Hydrogen in a spherical cavity with a screening cloud: hypervirial bounds

In atomic units, H = −½∇² − 1/r + 3 − 4r² acts in the 3D continuum region r < 0.5, with ψ = 0 at r = 0.5. The terms after the first two are the potential of a uniform cloud of charge −1 that fills the ball. Use moments of the density to locate E, the lowest level with ℓ = 0, and its force on the wall at r = R = 0.5, meaning −∂E/∂R at fixed potential. Levels are counted within that sector.

Bounds, including intermediate ones, are rounded outwards (lower ones down, upper ones up), and the e at which the search starts is rounded down. Gaps come from the printed numbers.

With r = ½x and e = ½E, u = r × (radial function) obeys −u″ + Qu = eu, where Q = −1/x + 3/2 − ½x². Let ∫u² dx = 1 and w = u′(1)². For g(0) = 0, the commutator with g∂ + ∂g gives ⟨Dg⟩ = g(1)w, where Dg = ½g‴ + 2(e − Q)g′ − Q′g. So
  g = x: w = 2e + ⟨1/x⟩ − 3 + 2⟨x²⟩
  g = x²: w = 4e⟨x⟩ + 3 − 6⟨x⟩ + 3⟨x³⟩
  g = x³: w = 6e⟨x²⟩ + 3 + 5⟨x⟩ − 9⟨x²⟩ + 4⟨x⁴⟩
  g = x⁴: w = 8e⟨x³⟩ + 12⟨x⟩ + 7⟨x²⟩ − 12⟨x³⟩ + 5⟨x⁵⟩
  g = x⁵: w = 10e⟨x⁴⟩ + 30⟨x²⟩ + 9⟨x³⟩ − 15⟨x⁴⟩ + 6⟨x⁶⟩
  g = x⁶: w = 12e⟨x⁵⟩ + 60⟨x³⟩ + 11⟨x⁴⟩ − 18⟨x⁵⟩ + 7⟨x⁷⟩
  g = x⁷: w = 14e⟨x⁶⟩ + 105⟨x⁴⟩ + 13⟨x⁵⟩ − 21⟨x⁶⟩ + 8⟨x⁸⟩
If Dg > 0 inside and g(1) ≤ 0, the two sides have opposite signs, so no level has that e. Dg is linear in e, so checking two energies excludes all between. The windows below are placed knowing the levels, from local-energy bounds.

The terms 3 − 4r² are at least 2. Removing the wall at r = 0.5 lowers every level, to the Coulomb level n = 1, so E ≥ −1²/(2·1²) + 2 = 1.500. The search therefore starts at e = 0.

g = x − 3x² + 2x³ has g(1) = 0 and
  x·Dg = e(2x − 12x² + 12x³) + 1 − 6x + 28x² − 16x³ − 9x⁴ + 8x⁵.
At e = 0 that is 1 − 6x + 28x² − 16x³ − 9x⁴ + 8x⁵, which stays above 0.65 on 0 < x < 1, coming closest near x = 0.12.
At e = 5 that is 1 + 4x − 32x² + 44x³ − 9x⁴ + 8x⁵, which stays above 0.1 on 0 < x < 1, coming closest near x = 0.44.
This excludes 0 ≤ e ≤ 5.

g = 4x − 9x² − 31x³ + 84x⁴ − 64x⁵ + 16x⁶ has g(1) = 0 and
  x·Dg = e(8x − 36x² − 186x³ + 672x⁴ − 640x⁵ + 192x⁶) + 4 − 132x + 907x² − 1045x³ − 651x⁴ + 1012x⁵ + 132x⁶ − 384x⁷ + 112x⁸.
At e = 5 that is 4 − 92x + 727x² − 1975x³ + 2709x⁴ − 2188x⁵ + 1092x⁶ − 384x⁷ + 112x⁸, which stays above 0.33 on 0 < x < 1, coming closest near x = 0.09.
At e = 7.5 that is 4 − 72x + 637x² − 2440x³ + 4389x⁴ − 3788x⁵ + 1572x⁶ − 384x⁷ + 112x⁸, which stays above 0.1 on 0 < x < 1, coming closest near x = 0.47.
This excludes 5 ≤ e ≤ 7.5.

g = x − 18x² + 49x³ − 123x⁵ + 133x⁶ − 42x⁷ has g(1) = 0 and
  x·Dg = e(2x − 72x² + 294x³ − 1230x⁵ + 1596x⁶ − 588x⁷) + 1 + 90x + 353x² − 4129x³ + 6819x⁴ − 906x⁵ − 2940x⁶ + 144x⁷ + 931x⁸ − 336x⁹.
At e = 16 that is 1 + 122x − 799x² + 575x³ + 6819x⁴ − 20586x⁵ + 22596x⁶ − 9264x⁷ + 931x⁸ − 336x⁹, which stays above 0.39 on 0 < x < 1, coming closest near x = 0.38.
At e = 22 that is 1 + 134x − 1231x² + 2339x³ + 6819x⁴ − 27966x⁵ + 32172x⁶ − 12792x⁷ + 931x⁸ − 336x⁹, which stays above 0.5 on 0 < x < 1, coming closest near x = 0.24.
This excludes 16 ≤ e ≤ 22.

Local-energy bounds show that the lowest level is the only one between e = 7.5 and 16, with the next Δ ≈ 28.9 higher. For each degree of g, linear programs extend chains of excluded windows inwards from those two values until the steps become small, each aimed part of the way to the known level and checked exactly. On what is left, any g with g(1) = 1 puts w between the extremes of Dg.
degree | new windows | e ≥ | e ≤ | gap/Δ | w ≥ | w ≤ | seconds
4 | 0 | 7.5 | 16.0 | 0.29 | 14 | 37 | 0.07
6 | 10 | 8.3 | 11.1 | 0.097 | 16.7 | 23.6 | 0.2
8 | 16 | 8.64 | 9.64 | 0.035 | 17.3 | 20.0 | 0.4
10 | 22 | 8.70 | 9.04 | 0.012 | 17.47 | 18.37 | 0.6
12 | 4 | 8.71 | 9.03 | 0.011 | 17.51 | 18.33 | 0.3
14 | 4 | 8.72 | 9.01 | 0.010 | 17.53 | 18.30 | 0.4
16 | 4 | 8.73 | 9.00 | 0.0093 | 17.54 | 18.26 | 0.5
The best of these give 17.46 ≤ E ≤ 18.00, and the force w/(2R³) = w/0.25 lies between 70.1 and 73.1.

The eigenfunction has e ≈ 8.74, ⟨1/x⟩ ≈ 2.550, ⟨x⟩ ≈ 0.4861 and ⟨x²⟩ ≈ 0.2696 (uncertified), so the first relation reads w ≈ 17.48 + 2.55 − 3.00 + 0.54 ≈ 17.6.